Casimir bounds for Fe₁₃ as a 13-site fragment of the triangular lattice

All 13 sites are Fe³⁺ (s = 5/2). H = Σ J Sᵢ·Sⱼ over 24 bonds (model values, cm⁻¹):
J = 10 on 1–2, 1–4, 2–3, 2–4, 2–5, 3–5, 4–5, 4–6, 4–7, 5–7, 5–8, 6–7, 6–9, 7–8, 7–9, 7–10, 8–10, 9–10, 9–11, 9–12, 10–12, 10–13, 11–12, 12–13
Bound E₀, the lowest of its 1.3×10¹⁰ energies, by splitting H into solvable pieces.

Bounds, including those in the coupled state's steps, are rounded outwards (lower ones down, upper ones up). Gaps, the slack and its shares come from the printed numbers.

If H is a sum of pieces, E₀ is at least the sum of their lowest eigenvalues. S(A) sums the spins on the sites A, so S(A)² = Σ s(s+1) + 2Σ Sᵢ·Sⱼ. Two such spins of sizes a and b, coupled to c (written a ⊗ b → c), have S(A)·S(B) = [c(c+1) − a(a+1) − b(b+1)]/2. Images are under the 4 symmetries generated by (1 3)(4 5)(6 8)(9 10)(11 13) and (1 11)(2 12)(3 13)(4 9)(5 10).

Minimizing each bond, E₀ ≥ −24×10×(5/2)×(5/2 + 1) = −2100. That would need S₇·S(4,5,6,8,9,10) = −6×8.75 = −52.5, below its minimum −40.

A star is a site with some of its neighbours. A linear program shares the couplings among stars:
  5 S₇·S(4,5,6,8,9,10) ≥ −5×(5/2)×(15 + 1) = −200
  5 S₄·S(1,2,5,6,7) ≥ −5×(5/2)×(25/2 + 1) = −168.75; likewise S₅·S(2,3,4,7,8), S₉·S(6,7,10,11,12) and S₁₀·S(7,8,9,12,13)
  5 S₂·S(1,3,4,5) ≥ −5×(5/2)×(10 + 1) = −137.5; likewise S₁₂·S(9,10,11,13)
  5 S₆·S(4,7,9) ≥ −5×(5/2)×(15/2 + 1) = −106.25; likewise S₈·S(5,7,10)
  5 S₁·S(2,4) ≥ −5×(5/2)×(5 + 1) = −75; likewise S₃·S(2,5), S₁₁·S(9,12) and S₁₃·S(10,12)
Pairs in several pieces get their full J: 2×5 = 10 on 1–2, 1–4, 2–4, 4–5, 4–6, 4–7, 6–7 (and pairs equivalent by symmetry). So E₀ ≥ −200 − 4×168.75 − 2×137.5 − 2×106.25 − 4×75 = −1662.5. No weights do better: ⟨Sᵢ·Sⱼ⟩ = −7.5 on 1–2, 1–4, 2–3, 3–5, 6–7, 7–8, 9–11, 10–13, 11–12, 12–13; −6.25 on 2–4, 2–5, 4–7, 5–7, 7–9, 7–10, 9–12, 10–12; −6.875 on 4–5, 4–6, 5–8, 6–9, 8–10, 9–10 obeys all such inequalities at this energy. But it makes S(1,2,4)² = 26.25 + 2×(−2×7.5 − 6.25) = −16.25, below its minimum 0.75.

Adding triangles:
  5 S(1,2,4)² ≥ 5×(1/2)×(3/2) = 3.75; likewise S(2,3,5)², S(9,11,12)² and S(10,12,13)²
  2.5 S₄·S(5,6) ≥ −2.5×(5/2)×(5 + 1) = −37.5; likewise S₅·S(4,8), S₉·S(6,10) and S₁₀·S(8,9)
  2.5 S(4,5,7)² ≥ 2.5×(1/2)×(3/2) = 1.875; likewise S(7,9,10)²
  2.5 S(4,6,7)² ≥ 2.5×(1/2)×(3/2) = 1.875; likewise S(5,7,8)², S(6,7,9)² and S(7,8,10)²
  2.5 S₆·S(4,9) ≥ −2.5×(5/2)×(5 + 1) = −37.5; likewise S₈·S(5,10)
Pairs in several pieces get their full J: 5 + 2×2.5 = 10 on 4–5, 4–6; 2×5 = 10 on 4–7, 6–7 (and pairs equivalent by symmetry). Subtract the squares' s(s+1) terms, 105×8.75 = 918.75. So E₀ ≥ 4×3.75 − 4×37.5 + 2×1.875 + 4×1.875 − 2×37.5 − 918.75 = −1117.5. Bicliques such as S(1,5)·S(2,4) gain nothing.

S(A)², S(B)² and S(A)·S(B) commute, so mixed pieces are solvable too, bonded or not:
  5 S₄·S(1,2,5,6,7) + (17/20) S(1,2,5,6,7)² is least at 5/2 ⊗ 13/2 → 4: 5×(−75/4) + (17/20)×(195/4) = −837/16 [4 images]
  −(17/10) S(1,2)·S(5,6,7) + (33/20) S(1,2)² + (3/10) S(5,6,7)² is least at 0 ⊗ 1/2 → 1/2: −(17/10)×0 + (33/20)×0 + (3/10)×(3/4) = 9/40 [4 images]
  5 S₂·S(1,3,4,5) + (27/20) S(1,3,4,5)² is least at 5/2 ⊗ 4 → 3/2: 5×(−25/2) + (27/20)×20 = −71/2 [2 images]
  −(27/10) S(1,4)·S(3,5) + (23/20) S(1,4)² + (23/20) S(3,5)² is least at 0 ⊗ 0 → 0: −(27/10)×0 + (23/20)×0 + (23/20)×0 = 0 [2 images]
  (3/4) S(4,9)·S(6,7) − (39/40) S(4,9)² + (23/40) S(6,7)² is least at 5 ⊗ 3 → 2: (3/4)×(−18) − (39/40)×30 + (23/40)×12 = −717/20 [2 images]
  (17/4) S₆·S(4,7,9) + (39/40) S(4,7,9)² is least at 5/2 ⊗ 9/2 → 2: (17/4)×(−55/4) + (39/40)×(99/4) = −5489/160 [2 images]
  −(23/10) S₄·S₈ ≥ −(23/10)×(5/2)×(5/2) = −115/8; likewise S₅·S₆, S₆·S₁₀ and S₈·S₉
Pairs in several pieces get their full J: 5 + 33/10 + 17/10 = 10 on 1–2; 27/10 − 27/10 = 0 on 1–3; 5 + 27/10 + 23/10 = 10 on 1–4; 27/10 + 17/10 − 17/10 − 27/10 = 0 on 1–5; 17/10 − 17/10 = 0 on 1–6, 1–7, 2–6; 2×5 + 17/10 − 17/10 = 10 on 2–4; 2×17/10 − 2×17/10 = 0 on 2–7; 2×5 + 27/10 − 27/10 = 10 on 4–5; 5 + 17/4 + 3/4 = 10 on 4–6; 5 + 39/20 + 17/10 + 3/4 + 3/5 = 10 on 4–7; 17/10 + 3/5 − 23/10 = 0 on 4–8; 39/20 − 39/20 = 0 on 4–9; 17/4 + 2×17/10 + 23/20 + 2×3/5 = 10 on 6–7 (and pairs equivalent by symmetry). Subtract the squares' s(s+1) terms, (1161/20)×(35/4) = 8127/16. So E₀ ≥ −4×837/16 + 4×9/40 − 2×71/2 − 2×717/20 − 2×5489/160 − 4×115/8 − 8127/16 = −9851/10.

Any state's mean energy bounds E₀ from above. A collinear state with 2, 5, 6, 10, 11 down frustrates 1–4, 2–5, 4–7, 7–8, 7–9, 9–12, 12–13 and gives −17×62.5 + 7×62.5 = −625. In a coupled state Sᵢ acts as gᵢS(A) (projection theorem), with g = 1 at first. Joining A to B adds the energy K times the product S(A)·S(B), where K = Σ J gᵢgⱼ over the bonds between them:
  Align S(1,5,6) to 15/2: g = 1/3.
  Align S(7,12) to 5: g = 1/2.
  Align S(8,9,13) to 15/2: g = 1/3.
  S₂ with S₃, 5/2 ⊗ 5/2 → 2: product (6 − 8.75 − 8.75)/2 = −5.75, K = 10, energy −57.5; g scales by 1/2 and 1/2.
  S(7,12) with S(8,9,13), 5 ⊗ 15/2 → 15/2: product (63.75 − 30 − 63.75)/2 = −15, K = 4×10×(1/3)×(1/2) = 20/3, energy −100; g scales by (30 − 15)/63.75 = 4/17 and 13/17.
  S(7,8,9,12,13) with S₁₀, 15/2 ⊗ 5/2 → 5: product (30 − 63.75 − 8.75)/2 = −21.25, K = 2×10×(2/17) + 3×10×(13/51) = 10, energy −212.5; g scales by (63.75 − 21.25)/30 = 17/12 and −5/12.
  S(1,5,6) with S₄, 15/2 ⊗ 5/2 → 5: product (30 − 63.75 − 8.75)/2 = −21.25, K = 3×10×(1/3) = 10, energy −212.5; g scales by (63.75 − 21.25)/30 = 17/12 and −5/12.
  S(1,4,5,6) with S₁₁, 5 ⊗ 5/2 → 15/2: product (63.75 − 30 − 8.75)/2 = 12.5, K = 0, energy 0; g scales by (30 + 12.5)/63.75 = 2/3 and 1/3.
  S(1,4,5,6,11) with S(7,8,9,10,12,13), 15/2 ⊗ 5 → 5/2: product (8.75 − 63.75 − 30)/2 = −42.5, K = 10×(−5/18)×(1/6) + 2×10×(1/6)×(17/54) + 2×10×(17/54)×(13/36) + 10×(1/3)×(13/36) + 10×(1/6)×(1/3) = 2245/486, energy < −196.32; g scales by (63.75 − 42.5)/8.75 = 17/7 and −10/7.
  S(1,4…13) with S(2,3), 5/2 ⊗ 2 → 1/2: product (0.75 − 8.75 − 6)/2 = −7, K = 3×10×(1/2)×(289/378) + 10×(−85/126)×(1/2) = 170/21, energy −170/3.
So E₀ ≤ −57.5 − 100 − 2×212.5 − 196.32 − 170/3 < −835.48, with S = 1/2.

method | certified E₀ | relative gap to −912.80
24 bonds | ≥ −2100.00 | 130%
+ 195 stars | ≥ −1662.50 | 82%
+ 12 triangles | ≥ −1117.50 | 22%
+ 12 bicliques | ≥ −1117.50 | 22%
20 pieces as above | ≥ −985.10 | 7.9%
best mixed pieces found on pairs, ≤ 6 connected sites, stars or bicliques (0.5 s) | ≥ −981.88 | 7.6%
SDP, ⟨O†O⟩ ≥ 0 for O linear in the spins (25 moments, <0.1 s) | ≥ −1108.87 | 21%
SDP, O quadratic (845 moments, 1 s) | ≥ −928.76 | 1.7%
collinear | ≤ −625.00 | 32%
coupled | ≤ −835.48 | 8.5%
matrix-product state (80 multiplets kept, S = 3/2, 6 s) | ≤ −912.80 | 0

Uncertified ⟨Sᵢ·Sⱼ⟩, averaged over images, in the matrix-product state (coupled state in brackets): −4.74 (−3.32) on 1–2, −4.72 (−5.07) on 1–4, −1.55 (−1.33) on 2–4, −5.58 (−6.25) on 4–5, −6.08 (−5.54) on 4–6, −2.05 (−1.32) on 4–7, −1.78 (−2.36) on 6–7. The last split's slack, −912.8 + 985.1 = 72.3, divides among its pieces by how far their means in that state (from unrounded correlations) exceed their minima:
piece | mean | minimum | share with images
−1.7 S(1,2)·S(5,6,7) + 1.65 S(1,2)² + 0.3 S(5,6,7)² | 5.34 | 0.225 | 28%
−2.7 S(1,4)·S(3,5) + 1.15 S(1,4)² + 1.15 S(3,5)² | 9.4 | 0 | 26%
5 S₄·S(1,2,5,6,7) + 0.85 S(1,2,5,6,7)² | −50.4 | −52.3125 | 11%
4.25 S₆·S(4,7,9) + 0.975 S(4,7,9)² | −30.6 | −5489/160 | 10%
0.75 S(4,9)·S(6,7) − 0.975 S(4,9)² + 0.575 S(6,7)² | −32.3 | −35.85 | 10%
5 S₂·S(1,3,4,5) + 1.35 S(1,3,4,5)² | −32.1 | −35.5 | 9%
−2.3 S₄·S₈ | −13.39 | −14.375 | 5%
Rounding makes the shares total 99%.